Replacing the long-range repulsion in a 14-dot piece of the square lattice by a short-range lower bound

The dots, with one orbital each, lie on a square grid:

 1   2   3   4   5
 6   7   8   9  10  11
    12          13  14

The 18 nearest-neighbour bonds are 1–2–3–4–5, 6–7–8–9–10–11, 13–14, 1–6, 2–7, 3–8, 4–9, 5–10, 7–12, 10–13 and 11–14. The Hamiltonian is H = −t Σ hᵢⱼ + U Σ nᵢ↑nᵢ↓ + Σ Vᵢⱼnᵢnⱼ, where hᵢⱼ = Σσ (c†ᵢσ cⱼσ + h.c.) hops along a bond. Here t = 1 and U = 12, so energies are in units of t. The last sum has each pair of dots once. At r spacings apart, Vᵢⱼ is 3/r rounded to 0.01.

E₀ is the lowest energy of this finite extended Hubbard model with three electrons. How much of the repulsion can a short-range model keep, while staying below it as an operator?

Bounds are rounded outwards (lower ones down, upper ones up), and the uniform repulsion W is rounded down. Errors come from the printed numbers.

Up to one-body terms the repulsion is ½Σᵢⱼ Vᵢⱼnᵢnⱼ, with Vᵢᵢ = U. Some of its rows are:
dot 1: 12.00, 3.00, 1.50, 1.00, 0.75, 3.00, 2.12, 1.34, 0.95, 0.73, 0.59, 1.34, 0.67, 0.56
dot 2: 3.00, 12.00, 3.00, 1.50, 1.00, 2.12, 3.00, 2.12, 1.34, 0.95, 0.73, 1.50, 0.83, 0.67
dot 3: 1.50, 3.00, 12.00, 3.00, 1.50, 1.34, 2.12, 3.00, 2.12, 1.34, 0.95, 1.34, 1.06, 0.83
dot 4: 1.00, 1.50, 3.00, 12.00, 3.00, 0.95, 1.34, 2.12, 3.00, 2.12, 1.34, 1.06, 1.34, 1.06
dot 5: 0.75, 1.00, 1.50, 3.00, 12.00, 0.73, 0.95, 1.34, 2.12, 3.00, 2.12, 0.83, 1.50, 1.34
dot 6: 3.00, 2.12, 1.34, 0.95, 0.73, 12.00, 3.00, 1.50, 1.00, 0.75, 0.60, 2.12, 0.73, 0.59

Put xᵢ = nᵢ − ρᵢ, with ρ = (0.26, 0.22, 0.21, 0.24, 0.12, 0.26, 0.27, 0.18, 0.17, 0.22, 0.26, 0.06, 0.2, 0.33) rounded from the density of H's numerical ground state, so that Σxᵢ = 0; all eigenvalues below are on such neutral vectors. If V − W is positive semidefinite on them, dropping ½x·(V − W)x can only lower the energy. This is Onsager's argument, and it leaves the repulsion W and a one-body potential. The simpler model's ground state, tried in the full H, also gives an upper bound. A uniform on-site W can be as large as V's least eigenvalue, 7.613, whose charge pattern is (0.17, −0.34, 0.38, −0.34, 0.19, −0.18, 0.38, −0.40, 0.36, −0.28, 0.08, −0.06, 0.07, −0.05). With W = 7.61, the dropped term's mean in H's numerical ground state is spread over V's eigenvectors as follows.

eigenvalue v | ⟨x²⟩ along it | ½(v − 7.61)⟨x²⟩
7.613 | 0.2138 | 0.0003
7.941 | 0.2280 | 0.038
8.200 | 0.2414 | 0.071
8.529 | 0.2142 | 0.098
8.834 | 0.2199 | 0.135
9.035 | 0.1790 | 0.128
9.444 | 0.2030 | 0.186
9.650 | 0.2251 | 0.230
10.344 | 0.1873 | 0.256
11.168 | 0.1485 | 0.264
11.850 | 0.1348 | 0.286
13.952 | 0.0780 | 0.247
18.543 | 0.0407 | 0.222

A small semidefinite program then chooses, for each of three ranges, a W that is positive semidefinite on neutral vectors and makes that mean nearly least, and V − W ⪰ 0 is checked exactly after rounding. The longest-ranged W is not shown. The table has each entry where some W isn't 0.

dot or pair | V | W on-site | W up to one bond
1 | 12.00 | 8.26 | 10.00
2 | 12.00 | 7.27 | 9.31
3 | 12.00 | 7.62 | 9.33
4 | 12.00 | 7.43 | 9.58
5 | 12.00 | 8.64 | 9.22
6 | 12.00 | 8.45 | 9.61
7 | 12.00 | 7.07 | 9.32
8 | 12.00 | 7.46 | 8.90
9 | 12.00 | 7.85 | 8.77
10 | 12.00 | 6.74 | 8.45
11 | 12.00 | 8.65 | 9.37
12 | 12.00 | 9.81 | 8.69
13 | 12.00 | 8.47 | 9.35
14 | 12.00 | 8.05 | 10.64
1–2 | 3.00 | 0 | 0.84
1–6 | 3.00 | 0 | 0.99
2–3 | 3.00 | 0 | 0.86
2–7 | 3.00 | 0 | 0.48
3–4 | 3.00 | 0 | 0.98
3–8 | 3.00 | 0 | 0.43
4–5 | 3.00 | 0 | 0.92
4–9 | 3.00 | 0 | 0.60
5–10 | 3.00 | 0 | 0.39
6–7 | 3.00 | 0 | 0.76
7–8 | 3.00 | 0 | 0.87
7–12 | 3.00 | 0 | 1.09
8–9 | 3.00 | 0 | 0.77
9–10 | 3.00 | 0 | 0.45
10–11 | 3.00 | 0 | 0.21
10–13 | 3.00 | 0 | 0.29
11–14 | 3.00 | 0 | 1.20
13–14 | 3.00 | 0 | 1.23

Each interacting model's energy is certified by Cholesky factorization in every spin sector, in about 0.1 s. The best determinant found gives −3.120, which is 0.250 above the last row's upper bound. Errors are measured from that bound, as shares of this correlation energy.

W | largest eigenvalue of V − W | dropped term's mean in H's state | Σ⟨nᵢ↑nᵢ↓⟩ in the simpler model | E₀ ≥ | E₀ ≤ | lower bound's error
none (Hartree) | 18.54 | 10.965 | 0.31 | −15.789 | 1.570 | 4968%
uniform on-site | 10.93 | 2.161 | 0.02 | −5.718 | −3.106 | 939%
on-site | 10.64 | 1.855 | 0.02 | −5.408 | −3.121 | 815%
up to one bond | 7.62 | 0.635 | 0.01 | −4.088 | −3.263 | 287%
up to two bonds | 4.54 | 0.222 | 0.01 | −3.603 | −3.358 | 93%
all of V | 0.00 | 0.000 | 0.01 | −3.371 | −3.370 | –

Cutting V off in the fluctuations x, while keeping the one-body potential, isn't safe. Taking U alone or U and the bonds' Vᵢⱼ as W leaves least eigenvalues of −4.39 and −3.69 in V − W, and gives energies of about −0.559 and −2.600, both above E₀.